Sharing out the kinetic energy in H₅⁴⁺ as a piece of the face-centred cubic lattice

Nuclei 1–5, each of charge 1, are fixed at (0,0,1), (0,1,0), (0,1,2), (1,1,1) and (2,2,1), in units of 4/√2. An electron in ℝ³, at distances r₁, …, r₅ from them, has H = −½Δ − 1/r₁ − … − 1/r₅ in atomic units. How well do fragments of fewer than 5 nuclei bound its ground energy E from below?

Bounds are rounded outwards (lower ones down, upper ones up). Gaps, and the percentages of them closed, come from the printed bounds.

The point group Cs makes the sites within {2,3} equivalent. The distances are
site | to 1 | to 2 | to 3 | to 4 | to 5
1 | 0 | 4 | 4 | 4 | 8
2 | 4 | 0 | 5.66 | 4 | 6.93
4 | 4 | 4 | 4 | 0 | 4
5 | 8 | 6.93 | 6.93 | 4 | 0

If H is an average of Hamiltonians with charges on fewer sites, E is at least the average of their ground energies, since H's ground state is a trial state for each of these fragments. If each fragment's weight is shared among its images under Cs, it's enough to match the total charges 1 on {1}, 2 on {2,3}, 1 on {4} and 1 on {5}. Single atoms do best with charge 5 each and the weights 1/5, 2/5, 1/5 and 1/5, which gives E ≥ −12.5. For more sites, a search with linear programs picks weights, and charges in steps of 0.5. Beyond pairs it skips some sets of sites, favouring the most spread out. Pairs are certified in spheroidal coordinates, larger fragments by Birman–Schwinger.

With nearest-neighbour pairs:
−½Δ − 2/r₁ − 3/r₂ (sites 4 apart) ≥ −5.001, weight 1/2
−½Δ − 3/r₂ − 2/r₄ (sites 4 apart) ≥ −5.001, weight 1/6
−½Δ − 2/r₄ − 3/r₅ (sites 4 apart) ≥ −5.001, weight 1/3
The charges add up: (1/2)(2) = 1 on {1}; (1/2)(3) + (1/6)(3) = 2 on {2,3}; (1/6)(2) + (1/3)(2) = 1 on {4}; (1/3)(3) = 1 on {5}. So E ≥ −(1/2)(5.001) − (1/6)(5.001) − (1/3)(5.001) ≥ −5.001.

With all pairs:
−½Δ − 2.5/r₁ − 2.5/r₅ (sites 8 apart) ≥ −3.438, weight 2/5
−½Δ − 2.5/r₂ − 2.5/r₃ (sites 5.66 apart) ≥ −3.568, weight 1/5
−½Δ − 2.5/r₂ − 2.5/r₄ (sites 4 apart) ≥ −3.754, weight 2/5
The charges add up: (2/5)(2.5) = 1 on {1}; (1/5)(5) + (2/5)(2.5) = 2 on {2,3}; (2/5)(2.5) = 1 on {4}; (2/5)(2.5) = 1 on {5}. So E ≥ −(2/5)(3.438) − (1/5)(3.568) − (2/5)(3.754) ≥ −3.591.

With triples:
−½Δ − 2/r₁ − 2/r₂ − 2/r₃ (sites 4, 4, 5.66 apart) ≥ −3.029, weight 1/6
−½Δ − 1.5/r₁ − 1.5/r₄ − 1.5/r₅ (sites 4, 8, 4 apart) ≥ −1.886, weight 4/9
−½Δ − 2/r₂ − 2/r₃ − 2/r₄ (sites 5.66, 4, 4 apart) ≥ −3.029, weight 1/6
−½Δ − 1.5/r₂ − 1.5/r₃ − 1.5/r₅ (sites 5.66, 6.93, 6.93 apart) ≥ −1.630, weight 2/9
The charges add up: (1/6)(2) + (4/9)(1.5) = 1 on {1}; (1/6)(4) + (1/6)(4) + (2/9)(3) = 2 on {2,3}; (4/9)(1.5) + (1/6)(2) = 1 on {4}; (4/9)(1.5) + (2/9)(1.5) = 1 on {5}. So E ≥ −(1/6)(3.029) − (4/9)(1.886) − (1/6)(3.029) − (2/9)(1.630) ≥ −2.211.

With quadruples:
−½Δ − 1.5/r₁ − 1.5/r₂ − 1.5/r₃ − 1.5/r₄ (sites 4, 4, 4, 5.66, 4, 4 apart) ≥ −2.327, weight 1/6
−½Δ − 1/r₁ − 1/r₂ − 1/r₃ − 1/r₅ (sites 4, 4, 8, 5.66, 6.93, 6.93 apart) ≥ −1.185, weight 1/4
−½Δ − 1.5/r₁ − 1.5/r₂ − 1.5/r₄ − 1.5/r₅ (sites 4, 4, 8, 4, 6.93, 4 apart) ≥ −2.286, weight 1/3
−½Δ − 1/r₂ − 1/r₃ − 1/r₄ − 1/r₅ (sites 5.66, 4, 6.93, 4, 6.93, 4 apart) ≥ −1.274, weight 1/4
The charges add up: (1/6)(1.5) + (1/4)(1) + (1/3)(1.5) = 1 on {1}; (1/6)(3) + (1/4)(2) + (1/3)(1.5) + (1/4)(2) = 2 on {2,3}; (1/6)(1.5) + (1/3)(1.5) + (1/4)(1) = 1 on {4}; (1/4)(1) + (1/3)(1.5) + (1/4)(1) = 1 on {5}. So E ≥ −(1/6)(2.327) − (1/4)(1.185) − (1/3)(2.286) − (1/4)(1.274) ≥ −1.765.

All 5 nuclei together, with 10 Sturmian shells each, give −1.555 ≤ E ≤ −1.534 in 1.9 s. Gaps are measured from −1.534.
fragments | site sets tried | lower | gap/(−E) | previous gap closed | added time
atoms | 4 | −12.5 | 715% | – | –
nearest-neighbour pairs | 4 | −5.001 | 226% | 68% | 0.3 s
all pairs | 7 | −3.591 | 134% | 41% | 0.2 s
triples | 6 | −2.211 | 44% | 67% | 19 s
quadruples | 4 | −1.765 | 15% | 66% | 19 s

By weight, the chosen pairs are 5.93 apart, against 5.15 over all 10 pairs. Searching again without one pair and its equivalents takes −3.591 to −3.638 for {2,3}, −3.610 for {1,5} and −3.610 for {2,4}. The pair bound lets each fragment choose its own state, with these uncertified moments:
state | ⟨−½Δ⟩ | ⟨1/r⟩ at 1 | ⟨1/r⟩ at 2,3 | ⟨1/r⟩ at 4 | ⟨1/r⟩ at 5
{1,5}, charges 2.5, 2.5 | 3.12 | 1.31 | – | – | 1.31
{2,3}, charges 2.5, 2.5 | 3.12 | – | 1.34 | – | –
{2,4}, charges 2.5, 2.5 | 3.10 | – | 1.37 | 1.37 | –
all 5 | 0.41 | 0.372 | 0.309 | 0.756 | 0.208
On average they pay 3.11 of kinetic energy for 6.70 of attraction, where the real state pays 0.41 for 1.9.

The nuclei repel by at least 2.090, so the −2.211 from triples, unlike the atoms' bound, puts this geometry above −0.5, the energy of hydrogen and 4 distant bare nuclei.